The lowest P° level of four bosons on a centre of charge 4, by projecting the repulsion

Four identical spinless bosons of unit mass and charge −1 move around a fixed charge Z = 4. In the continuum and in atomic units, H = Σᵢ(pᵢ²/2 − 4/rᵢ) + Σᵢ<ⱼ 1/rᵢⱼ. The sector P° has L = 1 and odd parity, with multiplets at E₁ ≤ E₂ ≤ …. Enclose E₁.

Bounds and ranges are rounded outwards (lower ends down, upper ends up), with the blocks' levels rounded down. The shares kept and each step's gap come from the printed numbers.

Without repulsion the orbitals lie at −8/n², and P° begins with 1s³2p at −26; 1s³3p at −24.889. So E₁ ≥ −26. As Z → ∞ the lowest level becomes 1s³2p. The hydrogenic Slater integrals of 1s³2p, in units of Z, are F⁰ = 5/8 for 1s²; F⁰ = 59/243, G¹ = 112/2187 for 1s2p.

For a projector P on pair functions, Cauchy–Schwarz gives 1/r₁₂ ≥ P(P r₁₂ P)⁻¹P (Bazley). With a single function this replaces ⟨1/r₁₂⟩ by 1/⟨r₁₂⟩. At Z = 4 the six pairs of 1s³2p P° are:
pair | number | ⟨1/r₁₂⟩ | ⟨r₁₂⟩ | share kept
1s² S | 3 | F⁰ = 2.500 | 0.5469 | 73%
1s2p P° | 3 | F⁰ + G¹/3 = 1.039 | 1.277 | 75%
Summed over pairs, that keeps 7.83 of a repulsion of 10.6.

Let P cover all pairs from 1s, 2p, so that a boson outside this set feels no repulsion. Lower all omitted orbitals of each l to the first of them, written for instance ≥3p (Fox). This comparison Hamiltonian splits into blocks. The inner block, with all four in the set, has two states, starting at −18.148. The others have infinitely degenerate levels. Here are the lowest few, one for each symmetry of the core, which is named by its largest component:
1s³ S + ≥3p: −18.496 − 8/9 ≥ −19.385
1s² S + ≥2s, ≥3p: −14.165 − 8/4 − 8/9 ≥ −17.054
1s²2p P° + ≥2s: −14.600 − 8/4 ≥ −16.600
The first undercuts −18.148, so E₁ ≥ −19.385.

Next we add hydrogenic shells or compact orbitals r^(l+j) exp(−8r), j = 0, 1, …, whose one-boson levels are also replaced by lower bounds. Compact (1,1) means one s and one p in all. At each step E₁ lies above the lesser of the two block columns, and below full CI in the same orbitals, all verified in interval arithmetic. Gaps are relative to 8.579, the best CI energy's rise above −26, and times leave out the integrals and the other moves.
step | added | states | inner block's lowest level | lowest other block | CI | gap | seconds | other moves tried, and their gaps
1 | 1s, 2p | 2 | −18.148 | S + ≥3p at −19.385 | −15.391 | 47% | 0.09 | –
2 | 3p–4p | 21 | −18.612 | S + ≥5p at −18.802 | −16.630 | 25% | 0.04 | compact (1,1): 35%
3 | compact (1,1) | 96 | −17.994 | S + ≥5p at −18.182 | −16.911 | 15% | 0.06 | 5p–6p: 23%
4 | compact (2,2,1) | 495 | −17.687 | S + ≥5p at −17.875 | −17.223 | 7.6% | 0.2 | 5p–6p: 13%
5 | compact (3,3,2,1) | 1998 | −17.564 | S + ≥5p at −17.754 | −17.352 | 4.7% | 0.8 | 5p–6p: 5.7%
6 | 5p–6p | 3726 | −17.565 | S + ≥7p at −17.598 | −17.355 | 2.8% | 0.8 | compact (5,4,3,2): 3.4%
7 | compact (5,4,3,2) | 10623 | −17.515 | S + ≥7p at −17.549 | −17.413 | 1.6% | 1.9 | 7p: 2.4%
8 | compact (7,6,5,4,3) | 64783 | −17.485 | S + ≥7p at −17.520 | −17.421 | 1.2% | 13 | 7p: 1.2%
Step 2 moves the limiting block's ≥3p to ≥5p, worth 8(1/9 − 1/25) = 0.569, and the bound, now set by S + ≥5p, gains 0.583. Step 6 moves the limiting block's ≥5p to ≥7p, worth 8(1/25 − 1/49) = 0.157, and the bound, now set by S + ≥7p, gains 0.156. The block S + ≥7p still limits the last step. Further shells weren't added, within the limits set on the ladder. Thus −17.520 ≤ E₁ ≤ −17.421, from step 8.

These diagnostics are uncertified, and use unrounded values. The last CI state's repulsion of 6.64 comes mainly from the pair symmetries below. The fourth column is the share that the projection misses in each step's own CI state. The last is how far the lowest inner level, whichever state that then is, falls if this symmetry's repulsion is dropped.
symmetry | pairs | repulsion | missed at steps 1–8 | fall
S | 2.99 | 5.90 | 27%, 26%, 6.5%, 2.7%, 1.8%, 1.8%, 1.4%, 0.94% | 6.64
P° | 3.00 | 0.745 | 25%, 1.1%, 1.2%, 1.1%, 1.0%, 0.94%, 0.87%, 0.63% | 1.89
In all 0.060 is missed, 92% of it in S pairs, against a last gap of 0.099 that includes a drop of 0.035 to the block S + ≥7p. Traces aside, the CI state (in brackets, the inner block's) has 2.993 (2.994) s and 1.007 (1.006) p bosons, and in unscreened orbitals it includes 50% (52%) 1s³3p, 29% (27%) 1s³4p, 8.7% (9.6%) 1s³2p and 2.3% (1.8%) 1s³5p.

The P° continuum starts at the lowest S level of three bosons, which a separate calculation puts in [−17.300, −17.299]. So E₁ is bound by 0.12 to 0.23. With the inner block's next level in place of its lowest, the best step gives only E₂ ≥ −17.520, which proves no gap above E₁.

Beyond first order, Δ = E₁ + (13/8)Z² − 2.65461Z lies in [−2.139, −2.039]. Projection and CI at other charges give:
Z = 6 (1s, 2p–4p + 25 compact): E₁ in [−44.771, −44.648], Δ in [−2.199, −2.075]
Z = 10 (1s, 2p–3p + 25 compact): E₁ in [−138.318, −138.036], Δ in [−2.365, −2.082]